Choosing moments to bound the energy of a seven-site cluster with 14 bonds in the attractive Hubbard model

The seven sites have one orbital each, and the 14 bonds are 1–2–…–7, 1–4, 1–5, 1–6, 2–6, 2–7, 3–5, 3–6 and 4–6. The Hamiltonian is H = −t Σ hᵢⱼ + U Σ nᵢ↑nᵢ↓, where hᵢⱼ = Σσ (c†ᵢσ cⱼσ + h.c.) hops along a bond. Here t = 1 and U = −4, so energies are in units of t.

E₀ is the lowest energy of this finite lattice model with five electrons. Which of 10 families of constraints raise a lower bound on it most?

Bounds are rounded outwards (lower ones down, upper ones up), and in the table of candidates, shares between 1.5% and 2% are rounded down. Unless stated otherwise, gaps and percentages come from the printed numbers.

The one-electron levels are −4.229, −1.099, 0, 0.485, 1, 1.544 and 2.300, so five free electrons leave an open shell, with one in the orbital at 0, at a total of −10.66. With the interaction, the best determinant found gives E₀ ≤ −14.469, and a Lanczos vector of spin 1/2 over 735 determinants gives E₀ ≤ −15.106. Their difference, 0.637, serves as the correlation energy.

A ground state chosen with total Sᶻ = ½ makes the matrix ⟨A†B⟩ positive semidefinite for A, B in any list of operators, and has ⟨A†(Σnᵢ − 5)⟩ = ⟨A†(Sᶻ − ½)⟩ = 0, so the least ⟨H⟩ under these conditions is a lower bound. The first list has 1, cᵢσ, nᵢ, nᵢ↑nᵢ↓, cᵢ↑cᵢ↓, the spins Sᵢ and their adjoints. Averaging over the four permutations of the sites that preserve H leaves 165 unknown moments, and the bound is −18.657, which up to rounding is the free value plus U for two pairs. No state has the optimal moments found. They make site 2 empty, single and double with probabilities p₀ = 0.606, p₁ = 0.000 and p₂ = 0.394, for which Cauchy–Schwarz limits √(⟨h₁₂⟩² + ⟨h₂₃⟩² + ⟨h₂₆⟩² + ⟨h₂₇⟩²) to √(8p₁)(√p₀ + √p₂) = 0.00, yet they have √(0.328² + 0.328² + 1.000² + 1.564²) = 1.91.

At site 1 the equations of motion are
  [c₁↑, H] = −c₂↑ − c₄↑ − c₅↑ − c₆↑ − 4n₁↓c₁↑,
  [n₁↓c₁↑, H] = −4n₁↓c₁↑ − (n₁↓c₂↑ − S⁻₁c₂↓ + c†₂↓c₁↑c₁↓) − (n₁↓c₄↑ − S⁻₁c₄↓ + c†₄↓c₁↑c₁↓) − (n₁↓c₅↑ − S⁻₁c₅↓ + c†₅↓c₁↑c₁↓) − (n₁↓c₆↑ − S⁻₁c₆↓ + c†₆↓c₁↑c₁↓).
They suggest some of these 10 candidates, each taken together with adjoints, spin-rotated images and i ↔ j:
- Hubbard operators: nᵢ↓cᵢ↑ on the 7 sites
- spin-flip hops: c†ᵢ↑cⱼ↓ on the 14 bonds
- singlet pairs: cᵢ↑cⱼ↓ − cᵢ↓cⱼ↑ on the 14 bonds
- charge-dressed electrons: nᵢcⱼ↑ on the 14 bonds
- pair-dressed holes: c†ⱼ↓cᵢ↑cᵢ↓ on the 14 bonds
- electron triples: cᵢ↑cᵢ↓cⱼ↑ on the 14 bonds
- exchange operators: Sᵢ·Sⱼ on the 14 bonds
- distant spin dressings: Sᶻᵢcₖ↑ + S⁻ᵢcₖ↓ on the 7 pairs i, k two bonds apart
- distant charge dressings: nᵢcₖ↑ on the 7 pairs i, k two bonds apart
- two-site density matrices: ρ ⪰ 0 on the 14 bonds

Each round tries every candidate left. The table gives the share of the remaining gap that it closes, and the best is kept. A row ends when its family is kept. We stop after six rounds. Figures for sets whose bounds aren't printed use unrounded values.

candidate | round 1 | round 2 | round 3 | round 4 | round 5 | round 6
Hubbard operators | 71%
spin-flip hops | 47% | 5% | 2% | 1% | 0.3% | 1%
singlet pairs | 6% | 0% | 0% | <0.1% | 0% | 0.4%
charge-dressed electrons | 12% | 34%
pair-dressed holes | 0% | 28% | 50%
electron triples | 0% | 0% | 1% | 4% | 4% | 3%
exchange operators | 0% | 0% | 0% | 0% | 0% | 0%
distant spin dressings | 6% | 16% | 10% | 5% | 8%
distant charge dressings | <0.1% | 22% | 21% | 22%
two-site density matrices | 48% | 15% | 7% | 2% | 1.6% | 3%

round | added | moments | largest block | seconds for the kept set | E₀ ≥ | gap/correlation energy
1 | Hubbard operators | 233 | 14 | 0.07 | −16.119 | 159%
2 | charge-dressed electrons | 629 | 24 | 0.4 | −15.773 | 105%
3 | pair-dressed holes | 1193 | 39 | 1.5 | −15.437 | 52%
4 | distant charge dressings | 1450 | 42 | 3.1 | −15.364 | 41%
5 | distant spin dressings | 1979 | 49 | 6.2 | −15.344 | 37%
6 | electron triples | 2049 | 49 | 8.6 | −15.336 | 36%

The pair-dressed holes work together with the Hubbard operators: they raise the bound by under 0.001 in round 1, but by 0.283 in round 2. Once the Hubbard operators are in, the gain from two-site density matrices falls from 1.706 to 0.150. Leaving one family out of the final set multiplies its gap by 2.5 (Hubbard operators), 1.66 (charge-dressed electrons), 1.96 (pair-dressed holes), 1.33 (distant charge dressings), 1.08 (distant spin dressings) and 1.03 (electron triples).

Here are some uncertified moments of the optima found, beside the symmetry-averaged trial state's.

moment | round 1 | round 2 | round 6 | trial state
⟨n₁⟩ | 0.832 | 0.798 | 0.772 | 0.887
⟨n₂⟩ | 0.842 | 0.796 | 0.807 | 0.692
⟨n₄⟩ | 0.570 | 0.573 | 0.560 | 0.485
⟨n₆⟩ | 0.532 | 0.532 | 0.500 | 0.450
⟨n₇⟩ | 0.822 | 0.930 | 1.030 | 1.113
⟨n₁↑n₁↓⟩ | 0.319 | 0.286 | 0.240 | 0.218
⟨n₂↑n₂↓⟩ | 0.286 | 0.246 | 0.250 | 0.231
⟨n₄↑n₄↓⟩ | 0.157 | 0.159 | 0.147 | 0.107
⟨n₆↑n₆↓⟩ | 0.124 | 0.121 | 0.103 | 0.082
⟨n₇↑n₇↓⟩ | 0.292 | 0.351 | 0.394 | 0.454
⟨h₁₂⟩ | 0.527 | 0.514 | 0.476 | 0.329
⟨h₁₄⟩ | 0.661 | 0.647 | 0.635 | 0.718
⟨h₁₆⟩ | 0.614 | 0.644 | 0.633 | 0.650
⟨h₂₆⟩ | 0.745 | 0.791 | 0.778 | 0.741
⟨h₂₇⟩ | 1.002 | 0.962 | 1.003 | 1.245
⟨h₄₅⟩ | 0.937 | 0.918 | 0.934 | 0.882
⟨h₄₆⟩ | 0.562 | 0.534 | 0.550 | 0.559

With the multipliers checked in interval arithmetic, the families kept give −15.336 ≤ E₀ ≤ −15.106. For other values of U, here is the bracket with the first list and Hubbard operators, and the share of it that one more family closes.

U | −8 | −2 | 1 | 2 | 4 | 8 | 16
E₀ ≤ | −21.558 | −12.560 | −9.938 | −9.350 | −8.474 | −7.449 | −6.561
E₀ ≥ | −23.123 | −12.959 | −9.989 | −9.512 | −8.899 | −8.238 | −7.567
spin-flip hops | 2% | 15% | <0.1% | 0% | 0% | 0% | 0%
singlet pairs | 0% | 0% | 0% | 0% | <0.1% | 5% | 4%
charge-dressed electrons | 30% | 52% | 59% | 53% | 40% | 30% | 26%
pair-dressed holes | 27% | 38% | 36% | 29% | 22% | 16% | 12%
electron triples | 0% | 0% | <0.1% | 0% | 0% | 0% | 0%
exchange operators | 0% | 0% | 0% | 0% | 0% | 0% | 0%
distant spin dressings | 12% | 27% | 53% | 55% | 57% | 58% | 56%
distant charge dressings | 17% | 30% | 29% | 26% | 22% | 20% | 19%
two-site density matrices | 14% | 24% | 19% | 18% | 17% | 23% | 26%